Which solvable potential comes closest to the exponential well?

In the continuum in three dimensions, H = −∇² + V(r) (ħ = 1, mass ½), with V(r) = −3e^(−r). With n radial nodes, bound the level (n = 0, ℓ = 0) by pointwise comparison with solvable potentials. Errors, in brackets, are relative to the binding energy.

Bounds are rounded outwards (lower ones down, upper ones up). Errors and the gap come from the printed numbers.

Let U be V plus the centrifugal term. If U − W ≥ c everywhere, min–max puts each level above c plus W's level, and U − W ≤ c puts it below. Each c is proved in interval arithmetic, for rounded parameters. Only some of the forms tried are listed. On each side the last is the best, leaving aside any that barely improves on a simpler one. Errors are measured from the middle of the node count's interval.

For n = 0, ℓ = 0, U = −3e^(−r), and a validated node count gives −0.1335 < E < −0.1334.
- The Pöschl–Teller form, W = α²s(s − 1)/sinh²(αr) − α²b(b + 1) sech²(αr), has the level −α²(b − s − 2n)² if b > s + 2n. With α = 0.71, s = 0.91 and b = 1.37: W = −0.04128579/sinh²(0.71r) − 1.63676229 sech²(0.71r) and U − W ≥ −0.0636, tightest at r ≈ 0.55 and 2.5. Adding −(0.71·0.46)² ≈ −0.1067 gives E ≥ −0.171 (28%).
- The Kratzer form, W = s(s − 1)/r² − b/r, has the level −b²/(2n + 2s)². With s = 1.28 and b = 1.84: W = 0.3584/r² − 1.84/r and U − W ≤ 0.4325, tightest at r ≈ 0.54 and 2.5. Adding −(1.84/2.56)² ≈ −0.5166 gives E ≤ −0.084 (37%).
- Pöschl–Teller, with α = 0.66, s = 1 and b = 1.46: W = −1.56450096 sech²(0.66r) and U − W ≤ 0, tightest at r ≈ 1.5 and ∞. Adding −(0.66·0.46)² ≈ −0.0922 gives E ≤ −0.092 (31%).
- The Eckart form, W = s(s − 1)α²/sinh²(αr) − bα coth(αr), has the level −b²/(2n + 2s)² − α²(n + s)² if b > 2α(n + s)². With α = 0.33, s = 1.39 and b = 2.34: W = 0.05903469/sinh²(0.33r) − 0.7722 coth(0.33r) and U − W ≤ 0.8265, tightest at r ≈ 0.67 and 2.9. Adding −(2.34/2.78)² − 0.4587² ≈ −0.9189 gives E ≤ −0.092 (31%).
The gap is 59%. This is how far the two best curves lie from U:
r | 0.53 | 1.2 | 2.3 | 4.1 | 6.9
probability inside r | 2% | 16% | 51% | 85% | 98%
Pöschl–Teller, below | 0.0012 | 0.0576 | 0.0014 | 0.0336 | 0.0609
Eckart, above | 0.0426 | 0.0366 | 0.0065 | 0.0116 | 0.0434